XY network of six spins with a staggered mode

With Pauli matrices X, Y, Z, and no cut-off on the quanta, whose energy is the unit,
H = h + a†a + gV(a + a†), g = 0.4,
h = 0.5(X₁ + X₂ + X₃ + X₄ + X₅ + X₆) + X₁X₂ + Y₁Y₂ + X₁X₅ + Y₁Y₅ + X₂X₃ + Y₂Y₃ + X₂X₆ + Y₂Y₆ + X₃X₄ + Y₃Y₄ + X₃X₆ + Y₃Y₆ + X₄X₅ + Y₄Y₅ + X₄X₆ + Y₄Y₆,
V = Z₁ − Z₂ + Z₃ + Z₄ − Z₅ + Z₆.
Enclose the lowest energy E.

Bounds are rounded outwards (lower ones down, upper ones up). Gaps come from the printed numbers.

h has the lowest level −7.089. With |A|² = A†A, dropping |a + gV|² leaves h − 0.16V² ≥ −9.041, where
V² = 6 − 2(Z₁Z₂ − Z₁Z₃ − Z₁Z₄ + Z₁Z₅ − Z₁Z₆ + Z₂Z₃ + Z₂Z₄ − Z₂Z₅ + Z₂Z₆ − Z₃Z₄ + Z₃Z₅ − Z₃Z₆ + Z₄Z₅ − Z₄Z₆ + Z₅Z₆).
The bound ignores the commutators
C = [h, V] = −i(Y₁ − Y₂ + Y₃ + Y₄ − Y₅ + Y₆) + 4i(X₁Y₂ − Y₁X₂ + X₁Y₅ − Y₁X₅ − X₂Y₃ + Y₂X₃ − X₂Y₆ + Y₂X₆ + X₄Y₅ − Y₄X₅),
D = [V, C] = −2(X₁ + X₂ + X₃ + X₄ + X₅ + X₆) − 16(X₁X₂ + Y₁Y₂ + X₁X₅ + Y₁Y₅ + X₂X₃ + Y₂Y₃ + X₂X₆ + Y₂Y₆ + X₄X₅ + Y₄Y₅),
C†C = 166 + 16(X₁ + X₅) + 24X₂ + 8(X₃ + X₄ + X₆) − 2(Y₁Y₂ + Y₁Y₅ + Y₂Y₃ + Y₂Y₄ + Y₂Y₆ − Y₃Y₄ + Y₃Y₅ + Y₄Y₅ − Y₄Y₆ + Y₅Y₆) − 32(Z₁Z₂ − X₁X₃ − X₁X₄ + Z₁Z₅ − X₁X₆ + Z₂Z₃ − X₂X₅ + Z₂Z₆ − X₃X₆ + Z₄Z₅) + 34(Y₁Y₃ + Y₁Y₄ + Y₁Y₆ + Y₂Y₅ + Y₃Y₆) − 8(X₁Y₂Y₃ + Y₁Y₂X₃ + X₁Y₂Y₄ − Y₁X₂Y₄ + Y₁X₂Y₅ + Y₁Y₂X₅ + X₁Y₂Y₆ + Y₁Y₂X₆ + X₁Y₃Y₅ − Y₁Y₃X₅ + X₁Y₄Y₅ + Y₁X₄Y₅ + X₁Y₅Y₆ − Y₁X₅Y₆ − X₂Y₃Y₄ + Y₂X₃Y₄ + X₂Y₃Y₅ − Y₂X₃Y₅ + Y₂X₃Y₆ + Y₂Y₃X₆ − Y₂X₄Y₅ + Y₂Y₄X₅ − X₂Y₄Y₆ + Y₂Y₄X₆ + X₂Y₅Y₆ − Y₂Y₅X₆ + Y₃X₄Y₅ − Y₃Y₄X₅ + X₄Y₅Y₆ − Y₄X₅Y₆) + 16(Y₁X₂Y₃ + X₁Y₂Y₅ + Y₁X₂Y₆ + Y₁Y₄X₅ + X₂Y₃Y₆) − 32(X₁X₂Y₃Y₅ − X₁Y₂X₃Y₅ − Y₁X₂Y₃X₅ + Y₁Y₂X₃X₅ − X₁Y₂X₄Y₅ + X₁Y₂Y₄X₅ + Y₁X₂X₄Y₅ − Y₁X₂Y₄X₅ + X₁X₂Y₅Y₆ − X₁Y₂Y₅X₆ − Y₁X₂X₅Y₆ + Y₁Y₂X₅X₆ + X₂Y₃X₄Y₅ − X₂Y₃Y₄X₅ − Y₂X₃X₄Y₅ + Y₂X₃Y₄X₅ + X₂X₄Y₅Y₆ − X₂Y₄X₅Y₆ − Y₂X₄Y₅X₆ + Y₂Y₄X₅X₆).

Eigenstates have ⟨[H, Va]⟩ = ⟨(C − V)a − gV²⟩ = 0. Adding cg times this and its adjoint turns the square into |a + g(1 − c)V − gcC|², and leaves h − g²[(1 + c²)V² − c(1 − c)D + c²C†C]. Its lowest level, a lower bound on E for any c, is at least −8.719 at c = 0.03, −8.567 at 0.05, −8.425 at 0.1, −8.699 at 0.15 and −9.626 at 0.2 (near the best of eleven values tried, 20 ms in all). For c = 0.1 the operator is
h − 0.1616V² + 0.0144D − 0.0016C†C.

The adiabatic bound works with the coordinate q = (a + a†)/2 instead. The zero-point energy of an oscillator of frequency κ gives a†a ≥ (1 − κ²)q² − (1 − κ)/2, and what is left can be minimized at each q. The lowest level of h + 0.8qV is concave in q, so it lies above its chords, and its slope is at most 4.8 in size. At q = 0, ±0.4, …, ±2.8 it is at least −7.09, −7.403, −8.084, −9.218, −10.63, −12.167, −13.787, −15.465. With κ = 0.05 the worst piece is −4.482 − 3.8425q + 0.9975q² − 0.475, at q ≈ 1.926, so E ≥ −8.658. A finer and wider grid gives −8.653 at κ = 0.05, and a coherent state at q = 2 gives E ≤ −8.166.

Ritz gives −7.367 with 1 quantum, −7.480 with 2, −7.793 with 4, −8.177 with 8 and −8.236091 with 16. From below, E ≥ x if every 64×64 pivot Fₙ = h + n − x − (n + 1)g²VFₙ₊₁⁻¹V is positive, where a completed square shows Fₙ ≥ n/2 for large n. With that and Ritz at 36 quanta, E is in [−8.2361222, −8.2361221] (0.1 s). Relative to the shift from h's level (≈ 1.15) the gaps are 70% (square), 16% (commutator) and 36% (adiabatic).

uncertified means | h | V² | D | C†C
lowest level at c = 0 | −5.45 | 22.42 | 78.87 | 253.99
at c = 0.1 | −4.84 | 25.68 | 69.90 | 278.77
Ritz state, with ⟨a†a⟩ ≈ 3.7 | −4.39 | 26.99 | 66.04 | 314.49

As g varies, with the lower bounds on the left:
g | square | commutator (c) | adiabatic (κ) | E | coherent state
0.1 | −7.170 | −7.124 (0.1) | −7.130 (0.92) | [−7.108, −7.107] | −7.089
0.2 | −7.419 | −7.232 (0.1) | −7.251 (0.75) | [−7.170, −7.169] | −7.089
0.3 | −7.859 | −7.435 (0.1) | −7.468 (0.45) | [−7.297, −7.296] | −7.121
0.4 | −9.041 | −8.425 (0.1) | −8.653 (0.05) | [−8.237, −8.236] | −8.166
0.6 | −14.697 | −14.247 (0.05) | −14.664 (0) | [−14.184, −14.183] | −14.160
0.8 | −24.066 | −23.784 (0.03) | −24.246 (0) | [−23.753, −23.752] | −23.744